Weighted clusters for the spin-1/2 ring-exchange model on a bond-depleted triangular lattice, J = (1, 1, 0.3, 1), K = 0.3

Spins 1/2 sit on an infinite triangular lattice with 2/9 of its bonds removed. Its 2D cell has three sites (A1, A2, B), and A1(1,0) is A1 shifted by (1,0) cells. Each cell's seven bonds form four symmetry classes:
class 1, J₁ = 1: A1–A1(1,0), A2–A2(1,0) (making chains)
class 2, J₂ = 1: B–B(1,0) (making chains)
class 3, J₃ = 0.3: A1–A2, A1–A2(−1,0) (making chains)
class 4, J₄ = 1: A1–B, A2–B(0,1) (making three-site paths)
H = Σ J Sᵢ·Sⱼ + K Σ R counts each bond once, with K = 0.3 and ħ = 1. Each cell has a term R on the rings A1–A1(1,0)–B(1,0)–B and A2–A2(1,0)–B(1,1)–B(0,1). It is the cyclic permutation of the four spins plus its inverse. Bound the ground-state energy per site, e.

Bounds are rounded outwards (lower ones down, upper ones up). Unless stated otherwise, gaps and percentages come from the printed numbers.

Let c₁, c₂, c₃, c₄ be the means of ⟨S·S⟩ over each class and r that of ⟨R⟩ over the rings. Then e = (2/3)c₁ + (1/3)c₂ + 0.2 c₃ + (2/3)c₄ + 0.2 r. One bond has S·S = −3/4, 1/4 at total spin 0, 1, with levels −0.75, 0.25 in classes 1, 2 and 4; −0.225, 0.075 in class 3. R lies between −2 and 2. Term by term, e ≥ −(5/3) × 0.75 − (2/3) × 0.225 − (2/3) × 0.6 = −1.8000.

Any state bounds e from above. These repeat a unit along the given cell vectors, perhaps with commuting or disjoint gates on top, so that interval arithmetic can evaluate them on the infinite lattice.
optimized unit | repeated by | e ≤
six unentangled spins | (2,0) (1,−1) | −0.4166
one 12-site cluster | (3,−1) (1,1) | −0.5589
one 12-site cluster joined by two 4-site gates | (4,0) (1,−1) | −0.5785

For Anderson's cluster bound, spread one cell's total couplings, 2 for c₁, 1 for c₂, 0.6 for c₃, 2 for c₄ and 0.6 for r, over the matching terms in a cluster, to make an operator W. Averaged over its symmetry copies, ⟨W⟩ = 3e in the ground state, so e ≥ λ/3 for its lowest eigenvalue λ. The weights can be tuned, and other terms added with weights that cancel over equivalent places, since neither changes that average. These are five of 46 clusters tried with tuned weights, each the best trade-off of bound and simplicity in its size range, except V, picked as a weaker contrast:
I, a class-4 bond with five of its seven neighbours: A1, B, A1(−1,0), A2(−1,0), B(−1,0), B(1,0), A1(1,0)
II, a class-4 bond with six of its seven neighbours and one further site: A1, B, A1(−1,0), A2(−1,0), A2, A1(1,0), B(1,0), B(−1,0), A1(−2,0)
III, B with its four neighbours and six further sites: B, B(−1,0), B(1,0), A1, A2(0,−1), A1(−1,0), A2(−1,−1), A1(0,−1), A2(−1,0), A1(1,0), A2(1,−1)
IV, a square with eight of its nine neighbours and one further site: A1, B, B(1,0), A1(1,0), A2, A2(−1,0), A1(−1,0), A2(0,−1), A2(1,−1), A2(1,0), A1(2,0), B(−1,0), A2(−1,−1)
V, a class-2 bond with five of its six neighbours and six further sites: B, B(1,0), B(−1,0), A1, A2(0,−1), A1(1,0), A2(1,−1), A1(−1,0), A2(−1,−1), A2, A1(1,−1), A2(1,0), A1(2,−1)

The table has certified lower bounds on e, with the number of free weights in brackets. The gap is from a row's best bound to the best trial state's energy, relative to 0.6285, that state's depth below the infinite-temperature energy 0.05.
cluster | sites | bonds by class | equal weights | tuned weights | added pair terms | added four-site terms | gap | seconds
I | 7 | 2+2+2+3 | −0.7704 | −0.7363 (6) | −0.7357 (8) | −0.7355 (11) | 25% | <0.1
II | 9 | 4+2+4+3 | −0.8353 | −0.7235 (10) | −0.7189 (19) | −0.7062 (67) | 20% | 1
III | 11 | 4+2+4+6 | −0.6975 | −0.6651 (6) | −0.6608 (11) | −0.6594 (36) | 13% | 1
IV | 13 | 7+2+6+6 | −0.7125 | −0.6566 (20) | −0.6485 (53) | not run | 11% | 10
V | 13 | 6+2+6+6 | −0.7593 | −0.6651 (8) | −0.6573 (19) | not run | 13% | 3
On IV, tuned weights close 42% of the gap from −0.7125 and added pair terms 6.0%.

Number the sites of III from 1 to 11. Each row's terms share its weight evenly.
for | terms | equal weight | mean in a ground state of that W | tuned weight
c₁ | 4–6, 5–7 | 1 | −0.334 | 1.04
c₁ | 4–10, 5–11 | 1 | −0.477 | 0.96
c₂ | 1–2 | 0.5 | −0.300 | 0.49
c₂ | 1–3 | 0.5 | −0.143 | 0.51
c₃ | 4–9, 5–8 | 0.3 | 0.058 | 0.38
c₃ | 6–9, 7–8 | 0.3 | −0.351 | 0.22
c₄ | 1–4, 1–5 | 2/3 | −0.062 | 1.18
c₄ | 2–6, 2–7 | 2/3 | −0.273 | 0.42
c₄ | 3–10, 3–11 | 2/3 | −0.314 | 0.4
r | 6–4–1–2, 7–5–1–2 | 0.3 | −0.909 | 0.29
r | 4–10–3–1, 5–11–3–1 | 0.3 | −0.889 | 0.31
Equal weights let c₄ be −0.314 on 3–10 but −0.062 on the equivalent 1–4. Tuning gives these two terms the weights 0.20 and 0.59, and both means become −0.187 in a mixture of the tuned W's lowest states. For total Sᶻ = 1/2, 3/2, 5/2, 7/2, 9/2, W's lowest levels are −1.9953, −1.9949, −1.8867, −1.5648, −0.5084, and no other sector goes below the least of them. With these rounded weights, interval Cholesky factorization proves W ≥ −1.9954, so e ≥ −0.6652. The table's −0.6651 comes from a separate certificate, with the weights tuned to seven decimals.

That optimum still tells apart operators that the lattice makes equivalent. Added terms equalize the sets (a), (b) and (c) in turn, each the best of up to four tried, using four of the five further free weights.
set | added terms | mean just before its turn | weight
(a) | S·S on 1–10, 1–11 | 0.127 | −0.372
(a) | S·S on 2–4, 2–5 | 0.149 | 0.372
(b) | S·S on 4–5 | 0.078 | −0.182
(b) | S·S on 6–7 | 0.131 | 0.08
(b) | S·S on 10–11 | 0.141 | 0.102
(c) | S·S on 1–6, 1–7 | 0.123 | −0.326
(c) | S·S on 3–4, 3–5 | 0.150 | 0.326
The eleven earlier weights are now 1.055, 0.945, 0.479, 0.521, 0.375, 0.225, 1.063, 0.474, 0.463, 0.296, 0.304. With this rounding, W ≥ −1.9826, so e ≥ −0.6609, a gain of 0.0043. With unrounded weights, the three steps bring 20%, 46% and 35% of the gain (101% in all, owing to rounding). The table's −0.6608 comes from a separate certificate, with all eleven free weights tuned to seven decimals.

The best lower bound is the table's entry for IV with added pair terms, whose certificate isn't printed. So −0.6485 ≤ e ≤ −0.5785, which is 0.1619 to 0.2319 below the unentangled state's −0.4166. Diagonalizing 18 sites with periods (4,−1) (2,1) gives an uncertified −0.6130.
uncertified mean | optimum of cluster IV | best trial state | difference × coefficient in e
c₁ | −0.3825 | −0.3509 | 0.0211
c₂ | −0.2635 | −0.2511 | 0.0041
c₃ | −0.0485 | 0.0001 | 0.0097
c₄ | −0.2003 | −0.2706 | −0.0469
r | −0.8122 | −0.4026 | 0.0819
The last column adds up to 0.0699, which differs from cluster IV's gap of 0.0700 owing to rounding.

Retuning cluster IV, without added terms, at other values of K gives these bounds, beside some of its uncertified means:
K | e ≥ | r
−0.3 | −0.7884 | 0.86
−0.1 | −0.6834 | 0.69
0.1 | −0.6160 | 0.23
0.5 | −0.7943 | −1.18
0.7 | −0.9632 | −1.34
1.1 | −1.3366 | −1.43
Used as a trial state at another K, the original ground state has energy e + ((2/3)r)(K − 0.3), which can't be below that row's bound. Since e ≤ −0.5785, K = 1.1 gives r ≥ (−1.3366 + 0.5785)/(8/15) ≥ −1.422 and K = 0.1 gives r ≤ (−0.6160 + 0.5785)/(−2/15) ≤ 0.282.